Quenched free energy of a disordered Ising ladder

Ising spins ± sit on an infinite two-leg ladder. A step adds a rung, with weight u if its spins are equal or v if not, times x and y for equal spins along the first and second leg. Steps are independently of type A with (u, v) = (4, 1) or B with (u, v) = (1, 4), with probabilities 4/5 and 1/5, and x = 2 and y = 2 throughout. Bound γ = lim ⟨ln Z⟩/N = −βf per step.

Bounds are rounded outwards (lower ones down, upper ones up), as are the least and greatest ratios below. Gaps come from the printed numbers.

The state is the last rung, parallel or opposite. From the old state (row) to the new (column), the transfer matrices are A = [20 4; 16 5] and B = [5 16; 4 20].

By Jensen, averaging Z itself bounds γ from above: (4/5)A + (1/5)B = [85 32; 68 40]/5 has the characteristic polynomial 25λ² − 625λ + 1224 and top eigenvalue (125 + √10729)/10 ≈ 22.8581, so γ ≤ 3.1294. Multiplying each type's matrix by some c > 0 only adds ⟨ln c⟩ to γ, but can improve this annealed bound (Morita). Annealing shifts the types' frequencies to 0.816 and 0.184, and c = (9, 10) counters that. It gives [770 304; 616 380]/5, with eigenvalue (575 + √225289)/5 ≈ 209.9292, and subtracting (4/5) ln 9 + (1/5) ln 10 leaves γ ≤ 3.1285. Such weights on runs of 2, 3 and 4 steps give 3.1281404, 3.1281388 and 3.1281388. From below, ln Z is convex in the entries' logarithms, so each entry may be replaced by its geometric mean: [15.1572 5.27803; 12.1257 6.59754] has eigenvalue 19.9502, and γ ≥ 2.9932.

End the product of matrices with the column e = (1, 1), which doesn't change γ. A step M after the k steps W multiplies Z by a weighted mean of the ratios of WMe's components to We's, whatever came earlier. So the mean logarithms of the least and greatest ratio bound γ.
k = 0: Ae = (24, 21): 21 to 24; Be = (21, 24): 21 to 24. So ln 21 ≤ γ ≤ ln 24, or 3.044 ≤ γ ≤ 3.179.
k = 1: AAe = (564, 489): 163/7 to 47/2; ABe = (516, 456): 43/2 to 152/7; BAe = (456, 516): 43/2 to 152/7; BBe = (489, 564): 163/7 to 47/2. So (17/25) ln(163/7) + (8/25) ln(43/2) ≤ γ ≤ (17/25) ln(47/2) + (8/25) ln(152/7), or 3.1223 ≤ γ ≤ 3.1318.
k = 2: AAAe = (13236, 11469): 23.453 to 1103/47; AABe = (12144, 10536): 1012/47 to 21.547; ABAe = (11184, 9876): 823/38 to 932/43; ABBe = (12036, 10644): 1003/43 to 887/38; BAAe = (10644, 12036): 1003/43 to 887/38; BABe = (9876, 11184): 823/38 to 932/43; BBAe = (10536, 12144): 1012/47 to 21.547; BBBe = (11469, 13236): 23.453 to 1103/47. The unrounded ratios give 3.12773 ≤ γ ≤ 3.12839.
k = 3: AAAAe = (310596, 269121): 23.465 to 23.467; AAABe = (285024, 246984): 21.533 to 21.535; AABAe = (263184, 228324): 21.670 to 21.672; AABBe = (283296, 245796): 23.328 to 23.330; ABAAe = (261024, 230484): 23.337 to 23.340; ABABe = (242256, 213936): 21.660 to 21.663; ABBAe = (259296, 229296): 21.542 to 21.544; ABBBe = (282324, 249684): 23.456 to 23.458; BAAAe = (249684, 282324): 23.456 to 23.458; BAABe = (229296, 259296): 21.542 to 21.544; BABAe = (213936, 242256): 21.660 to 21.663; BABBe = (230484, 261024): 23.337 to 23.340; BBAAe = (245796, 283296): 23.328 to 23.330; BBABe = (228324, 263184): 21.670 to 21.672; BBBAe = (246984, 285024): 21.533 to 21.535; BBBBe = (269121, 310596): 23.465 to 23.467. The unrounded ratios give 3.128110 ≤ γ ≤ 3.128156.

Gaps are relative to the plain annealed bound's excess over the last row's midpoint, 0.0013.
k | sequences | γ ≥ | γ ≤ | gap | time
3 | 16 | 3.128110 | 3.128156 | 3.5% | <0.01 s
4 | 32 | 3.1281367 | 3.1281399 | 0.25% | <0.01 s
5 | 64 | 3.12813857 | 3.12813879 | 0.017% | <0.01 s

The periodic chain AABAA grows at 3.1213 per step, below γ. Long pure stretches, with eigenvalues (25 + √481)/2 and (25 + √481)/2, give 3.1555, above γ.